Two electrons in Li₆¹⁶⁺, with neighbouring nuclei 0.4 bohr apart

Nuclei of charges 3, 3, 3, 3, 3 and 3 are fixed on one triangle and then the other of a right prism with all edges 0.4 bohr. In atomic units and in the continuum, an electron has h = −∇²/2 − Σ Zₖ/rₖ. Bound the lowest level E of H = h₁ + h₂ + 1/r₁₂.

Final and intermediate bounds are rounded outwards (lower ones down, upper ones up). Gaps come from the printed bounds.

1. The united atom. Sharing the kinetic energy and the repulsion as 1/6, 1/6, 1/6, 1/6, 1/6, 1/6 makes H an average of ions of charge 18. Their bare ground state has ⟨r₁₂⟩ = 35/288, so Bazley's projection gives E ≥ −324 + min(288/35, 243/2) = −11052/35 ≥ −315.78.

2. The two lowest levels e₁ and e₂ of h. With K = (κ² − ∇²)/2, each 1/rₖ is K/κ on e^(−κrₖ) and at most K/(2κ) on its K-orthogonal complement (Coulomb Sturmians). In K's inner product their normalized overlap is S = (1 + κd)e^(−κd) at distance d. So h's nth level is at least −κ²/2 if Σ Zₖ + λₙ ≤ 2κ, where λₙ is the nth largest eigenvalue of SₖₗZₗ.
At κ = 10.9, S is at most 0.0685 (d = 0.4) and 0.0151 (d = 0.4√2), and λ₁ is at most the largest row sum:
nuclei 1, 2, 3, 4, 5 and 6: 3 + 9·0.0685 + 6·0.0151 ≤ 3.708
As 18 + 3.708 ≤ 2·10.9, e₁ ≥ −10.9²/2 ≥ −59.41.
At κ = 10.6, S, rounded up by less than 0.001, is 0.076 and 0.018, and by interlacing λ₂ is at most the largest absolute row sum after subtracting 0.075 from every S:
nuclei 1, 2, 3, 4, 5 and 6: 3·0.925 + 9·0.001 + 6·0.058 = 3.132
As 18 + 3.132 ≤ 2·10.6, e₂ ≥ −56.18. Without repulsion, E ≥ −2·59.41 = −118.82.

3. Projecting on the unknown orbital. With Δ = e₂ − e₁, the dipole sum rule limits each coordinate's variance in h's ground state to 1/(2Δ), so ⟨r₁₂⟩ ≤ √(3/Δ) for two electrons in it. Bazley's bound 2e₁ + min(√(Δ/3), Δ) rises with both levels, so their lower bounds may stand in.
E ≥ −2·59.41 + min(√(3.23/3), 3.23) ≥ −117.79.

4. A trial state. Put both electrons in (1 + s)e^(−s) at the centre of charge, with s = 6.6r. Its kinetic energy is (3/14)·6.6², its self-repulsion is (5373/12544)·6.6, and its potential is 6.6·v(s), with v = 1/s − (1/s + 19/14 + 5s/7 + s²/7)e^(−2s).
Charge 18 at distance 0.4√(7/12): s ≤ 2.0164 and v ≥ 0.42726.
So E ≤ (3/7)·6.6² − 13.2·(18·0.42726) + (5373/12544)·6.6 ≤ −80.02.

Result: −117.79 ≤ E ≤ −80.02. Relative to the trial state's total binding, 80.02, the gaps are 295% (united atom), 48.5% (no repulsion) and 47.2% (sum rule). A Gaussian basis gives e₁ ≈ −42.81 and e₂ ≈ −30.62 (uncertified), with which step 3 would give −83.60.